Delsarte–Yudin and Cohn–Woo three-point bounds for 31 axes on ℝP⁷ with the inverse-cube repulsion 1/r³

N = 31 undirected axes in ℝ⁸ act as classical particles. Two at an angle θ have the distance r = sin θ. The energy E sums 1/r³ over all 465 pairs, and E₀ is its minimum.

Bounds are rounded outwards (lower ones down, upper ones up). The percentages that pairs and triples leave or close come from the printed bounds.

With t = cos²θ, a pair has f(t) = 1/(1 − t)^(3/2). The zonal polynomials of ℝP⁷ are P₁ = (8t − 1)/7, P₂ = (40t² − 20t + 1)/21, P₃ = (896t³ − 840t² + 180t − 5)/231, P₄ = (3840t⁴ − 5376t³ + 2240t² − 280t + 5)/429, … By the addition theorem, each structure factor S_k = 1 + (2/31) Σ_pairs P_k(t) is a sum of squares. For h = Σ c_k P_k,
E = 480.5 c₀ − 15.5 h(1) + Σ_pairs (f − h) + 15.5 Σ_(k≥1) c_k S_k,
so E₀ ≥ 480.5 c₀ − 15.5 h(1) if h ≤ f and c₁, c₂, … ≥ 0.

Where should h touch f? The uniform moments are ⟨t^j⟩ = 1/8, 3/80, … If S₁ to S_m vanished, a particle's 30 partners would have Σ t^j = 31⟨t^j⟩ − 1 = 23/8, 13/80, … up to j = m. Rule m, the Gauss or Radau quadrature for these sums, puts w partners at each root t of a polynomial. As f's derivatives are nonnegative, its Hermite interpolant there is an h ≤ f. Each has c_k ≥ 0, and proves E₀ ≥ 15.5 Σ w f. The last column is the rule's own 1 + Σ w P_(m+1)(t), which no real configuration can make negative. All entries are calculated from the unrounded t and w.
m | polynomial | t (w) | f(t) | lower bound | S_(m+1)
1 | 240t − 23 | 0.096 (30) | 1.163 | 540.85 | 0.22
At m = 2 the rule needs w = −21 at t = 0. Rule 1 has S₃ = 1.7, S₄ = 0.60, S₅ = 1.2, S₆ = 0.99, S₇ = 0.94, and nothing negative up to k = 12, so by duality those degrees add nothing.

The tangent at t = 0.1 is, to 4 decimals,
h = 1.1712 + 1.952(t − 0.1)
= 0.976 + 1.952t
= 1.22 + 1.708 P₁.
Here f − h = (t − 0.1)² f⁽²⁾(ξ)/2 ≥ 0, h(1) = 2.928 and E₀ ≥ 540.8.

Rule 1 needs equiangular axes with Σ_z (x·z)(z·y) = (31/8) x·y. Among the 29 triangles on a pair, positive minus negative products of cosines would number (15/8)/√t = 6.0568, so 17.5284 would be positive, which isn't an integer. About one particle, each of its partners would see others at azimuthal cosines 0.236 (×17.528), −0.448 (×11.472), so (from the unrounded values) their structure factors on S⁶ would start 0, 0, 0.3, 0.19, 1.95, 1.6.

For three distinct particles x, y, z let u = x·y, v = x·z, p = y·z − uv and q = (1 − u²)(1 − v²). The zonal polynomials of the azimuths about x become Q₀ = 1, Q₁ = p, Q₂ = (7p² − q)/6, Q₃ = (3p³ − pq)/2, Q₄ = (33p⁴ − 18p²q + q²)/16, Q₅ = (143p⁵ − 110p³q + 15pq²)/48, … Averaged over triples, for i, j of the parity of k, M_k[i, j] = 29⟨u^i v^j Q_k⟩ + ⟨u^(i+j) (1 − u²)^k⟩ is positive semidefinite, by the same addition theorem, and the Gram determinant requires q ≥ p². A semidefinite program adds this up to total degree D, and interval arithmetic verifies its bound (D = 20 lost precision and is left out).
D | moments | nearest shells t (w) with w > 0.06, uncertified | lower bound | seconds
8 | 14 | 0.1 (30) | no gain | 0.1
12 | 33 | 0.1 (30) | no gain | 0.2
16 | 63 | 0.1 (30) | no gain | 0.7

The best of 1000 numerical descents has, numerically, 5 kinds of site (12 + 8 + 6 + 4 + 1), with t from 0.033 to 0.200. Its verified energy gives 540.85 ≤ E₀ ≤ 542.23. Random positions average 631.53, so the correlation energy (the amount that the upper bound saves) is 89.30. Pairs alone leave 1.5% of the correlation energy. Triples close 0% of that at D = 8, 0% at D = 12 and 0% at D = 16, leaving 1.5%.